Ground-state bootstrap of a soft mode with three components

On the whole of ℝ³, with ħ = 1, H = ½(p_x² + p_y² + p_z²) + V and
  V = 0.5(x² + y² + z²) − 0.1(x² + y² + z²)² + 0.25(x²y² + x²z² + y²z²) + 0.5(x² + y² + z²)³ + 0.5x.
Bound the ground energy E₀ on both sides.

Bounds, including derived ones, are rounded outwards (lower ones down, upper ones up). Widths, growth factors and percentages come from the printed numbers, and keep two significant digits.

Expanded, V = 0.5x⁶ + 1.5x⁴y² + 1.5x⁴z² + 1.5x²y⁴ + 3x²y²z² + 1.5x²z⁴ + 0.5y⁶ + 1.5y⁴z² + 1.5y²z⁴ + 0.5z⁶ − 0.1x⁴ + 0.05x²y² + 0.05x²z² − 0.1y⁴ + 0.05y²z² − 0.1z⁴ + 0.5x² + 0.5y² + 0.5z² + 0.5x. The ground state is invariant under z → −z, y → −y and (y, z) → (z, y). The partial derivatives of V are
  V_x = 3x⁵ + 6x³y² + 6x³z² + 3xy⁴ + 6xy²z² + 3xz⁴ − 0.4x³ + 0.1xy² + 0.1xz² + x + 0.5
  V_y = 3x⁴y + 6x²y³ + 6x²yz² + 3y⁵ + 6y³z² + 3yz⁴ + 0.1x²y − 0.4y³ + 0.1yz² + y
  V_z = 3x⁴z + 6x²y²z + 6x²z³ + 3y⁴z + 6y²z³ + 3z⁵ + 0.1x²z + 0.1y²z − 0.4z³ + z
Stationarity, ⟨[H, O]⟩ = 0, gives
  O = xp_x: ⟨p_x²⟩ = 3⟨x⁶⟩ + 6⟨x⁴y²⟩ + 6⟨x⁴z²⟩ + 3⟨x²y⁴⟩ + 6⟨x²y²z²⟩ + 3⟨x²z⁴⟩ − 0.4⟨x⁴⟩ + 0.1⟨x²y²⟩ + 0.1⟨x²z²⟩ + ⟨x²⟩ + 0.5⟨x⟩
  O = yp_y: ⟨p_y²⟩ = 3⟨x⁴y²⟩ + 6⟨x²y⁴⟩ + 6⟨x²y²z²⟩ + 3⟨y⁶⟩ + 6⟨y⁴z²⟩ + 3⟨y²z⁴⟩ + 0.1⟨x²y²⟩ − 0.4⟨y⁴⟩ + 0.1⟨y²z²⟩ + ⟨y²⟩
  O = p_x: 3⟨x⁵⟩ + 6⟨x³y²⟩ + 6⟨x³z²⟩ + 3⟨xy⁴⟩ + 6⟨xy²z²⟩ + 3⟨xz⁴⟩ − 0.4⟨x³⟩ + 0.1⟨xy²⟩ + 0.1⟨xz²⟩ + ⟨x⟩ + 0.5 = 0
So E₀ = ⟨ε⟩, with ε = 2x⁶ + 6x⁴y² + 6x⁴z² + 6x²y⁴ + 12x²y²z² + 6x²z⁴ + 2y⁶ + 6y⁴z² + 6y²z⁴ + 2z⁶ − 0.3x⁴ + 0.15x²y² + 0.15x²z² − 0.3y⁴ + 0.15y²z² − 0.3z⁴ + x² + y² + z² + 0.75x.

Every state has ⟨O†O⟩ ≥ 0, and the ground state also has ⟨O†[H, O]⟩ ≥ 0, as O cannot lower its energy. For O = ∂_x + W, with a polynomial W, these are ⟨P⟩ ≥ 0 and ⟨N⟩ ≥ 0, where
  P = xV_x + W² − W_x, N = ½V_xx − 2WV_x + 0.5|∇W|², and likewise in the other variables.

From below:
  O = ∂_x + 0.25 + 1.6x − 0.05x² − 0.02y² − 0.02z² + 0.49x³ + 0.57xy² + 0.57xz²: P₁ = 3.2401x⁶ + 6.5586x⁴y² + 6.5586x⁴z² + 3.3249x²y⁴ + 6.6498x²y²z² + 3.3249x²z⁴ − 0.049x⁵ − 0.0766x³y² − 0.0766x³z² − 0.0228xy⁴ − 0.0456xy²z² − 0.0228xz⁴ + 1.1705x⁴ + 1.926x²y² + 1.926x²z² + 0.0004y⁴ + 0.0008y²z² + 0.0004z⁴ + 0.085x³ + 0.221xy² + 0.221xz² + 2.065x² − 0.58y² − 0.58z² + 1.4x − 1.5375
  O = ∂_y + 1.6y − 0.03xy + 0.52x²y + 0.48y³ + 0.54yz²: P₂ = 3.2704x⁴y² + 6.4992x²y⁴ + 6.5616x²y²z² + 3.2304y⁶ + 6.5184y⁴z² + 3.2916y²z⁴ − 0.0312x³y² − 0.0288xy⁴ − 0.0324xy²z² + 1.7649x²y² + 1.136y⁴ + 1.828y²z² − 0.096xy² − 0.52x² + 2.12y² − 0.54z² + 0.03x − 1.6
  O = ∂_z + 1.6z − 0.03xz + 0.52x²z + 0.54y²z + 0.48z³: P₃ = 3.2704x⁴z² + 6.5616x²y²z² + 6.4992x²z⁴ + 3.2916y⁴z² + 6.5184y²z⁴ + 3.2304z⁶ − 0.0312x³z² − 0.0324xy²z² − 0.0288xz⁴ + 1.7649x²z² + 1.828y²z² + 1.136z⁴ − 0.096xz² − 0.52x² − 0.54y² + 2.12z² + 0.03x − 1.6
  ε − 0.49P₁ − 0.5P₂ − 0.5P₃ = 0.412351x⁶ + 1.151086x⁴y² + 1.151086x⁴z² + 1.121199x²y⁴ + 2.179998x²y²z² + 1.121199x²z⁴ + 0.3848y⁶ + 1.095y⁴z² + 1.095y²z⁴ + 0.3848z⁶ + 0.02401x⁵ + 0.053134x³y² + 0.053134x³z² + 0.025572xy⁴ + 0.054744xy²z² + 0.025572xz⁴ − 0.873545x⁴ − 1.67619x²y² − 1.67619x²z² − 0.868196y⁴ − 1.678392y²z² − 0.868196z⁴ − 0.04165x³ − 0.06029xy² − 0.06029xz² + 0.50815x² + 0.4942y² + 0.4942z² + 0.034x + 2.353375
This is 2.35 plus a sum of squares, whose exact Gram blocks have sizes 6, 5 and 5.
Hence E₀ ≥ 2.35.

From above:
  O = ∂_x + 3x: N₄ = −18x⁶ − 36x⁴y² − 36x⁴z² − 18x²y⁴ − 36x²y²z² − 18x²z⁴ + 9.9x⁴ + 8.4x²y² + 8.4x²z² + 1.5y⁴ + 3y²z² + 1.5z⁴ − 6.6x² + 0.05y² + 0.05z² − 3x + 5
  O = ∂_y + 3y: N₅ = −18x⁴y² − 36x²y⁴ − 36x²y²z² − 18y⁶ − 36y⁴z² − 18y²z⁴ + 1.5x⁴ + 8.4x²y² + 3x²z² + 9.9y⁴ + 8.4y²z² + 1.5z⁴ + 0.05x² − 6.6y² + 0.05z² + 5
  O = ∂_z + 3z: N₆ = −18x⁴z² − 36x²y²z² − 36x²z⁴ − 18y⁴z² − 36y²z⁴ − 18z⁶ + 1.5x⁴ + 3x²y² + 8.4x²z² + 1.5y⁴ + 8.4y²z² + 9.9z⁴ + 0.05x² + 0.05y² − 6.6z² + 5
  −ε − 0.18N₄ − 0.18N₅ − 0.18N₆ + 0.05V_x = 1.24x⁶ + 3.72x⁴y² + 3.72x⁴z² + 3.72x²y⁴ + 7.44x²y²z² + 3.72x²z⁴ + 1.24y⁶ + 3.72y⁴z² + 3.72y²z⁴ + 1.24z⁶ + 0.15x⁵ + 0.3x³y² + 0.3x³z² + 0.15xy⁴ + 0.3xy²z² + 0.15xz⁴ − 2.022x⁴ − 3.714x²y² − 3.714x²z² − 2.022y⁴ − 3.714y²z² − 2.022z⁴ − 0.02x³ + 0.005xy² + 0.005xz² + 0.17x² + 0.17y² + 0.17z² − 0.16x − 2.675
This is −3.35 plus a sum of squares, whose exact Gram blocks have sizes 8, 4 and 4.
Hence E₀ ≤ 3.35.

Give weight 1 to x, y and z and weight 3 to each momentum. Both conditions, for all O up to a total weight, and stationarity, for products of two such O, form a semidefinite program in the moments. Its least and greatest ⟨H⟩ bound E₀, and its duals are checked exactly. The width between the bounds is relative to the zero-point energy, E₀ − min V ≈ 2.58.

constraints | free moments | lower | upper | width | seconds
⟨V⟩ with position moments only | 19 | −0.1241 | none | — | 0.04
weight 3, without ⟨O†[H, O]⟩ ≥ 0 | 18 | 2.365 | none | — | 0.07
weight 3 (23 operators) | 24 | 2.365 | 2.97 | 0.23 | 0.1
weight 4 (47 operators) | 52 | 2.424 | 2.473 | 0.019 | 0.3
weight 5 (86 operators) | 94 | 2.4547 | 2.4570 | 8.9×10⁻⁴ | 1
weight 6 (150 operators) | 150 | 2.455822 | 2.455897 | 2.9×10⁻⁵ | 6
weight 7 (249 operators) | 239 | 2.45585510 | 2.45585518 | 3.1×10⁻⁸ | 44

Trial states give E₀ ≤ 2.486 (Hartree product) and E₀ ≤ 2.45585520 (24 oscillator states a variable). The bootstrap's upper bound passes the first at weight 4.

With constraints left out at weight 5, each bound's distance from the opposite end of the best interval, [2.45585510, 2.45585518], grows by the factor in brackets:

restriction | lower | upper
momenta appear in no product | 2.4465 (×8.1) | 2.94 (×420)
no O above weight 3 mixes variables | 2.416 (×35) | 2.78 (×280)
⟨O†O⟩ only without momenta | 1.72 (×640) | 2.58 (×110)
⟨O†[H, O]⟩ ≥ 0 only to weight 4, stationarity kept | 2.4543 (×1.3) | 2.467 (×9.7)
no O of weight 5 acts on x | 2.441 (×13) | 2.469 (×11)

The same constraints bound other means. The further columns are uncertified.

mean of | certified at weight 5 | a loose optimum at weight 3, without ⟨O†[H, O]⟩ ≥ 0 | Hartree product state
x | [−0.10357, −0.10259] | −0.11 | −0.098
x² | [0.23500, 0.23581] | 0.24 | 0.23
y² | [0.22589, 0.22661] | 0.23 | 0.22
x²y² | [0.04828, 0.04854] | 0.054 | 0.050
y²z² | [0.04656, 0.04688] | 0.052 | 0.049
x⁴ | [0.15101, 0.15170] | 0.17 | 0.14
p_x² | [1.1469, 1.1482] | 1.10 | 1.16

The covariance of x² and y² is in [−0.00516, −0.00454], so they are anticorrelated. A Gaussian with variances 0.21, 0.21 and 0.21, centred at (−0.09, 0, 0), gives E₀ ≤ 2.5310, above the best upper bound by 2.9% of the zero-point energy. The harmonic approximation min V + ½Σω, with min V ≈ −0.124 and ω ≈ 1.08, 1.08, 1.22, gives 1.566, which is provably too low.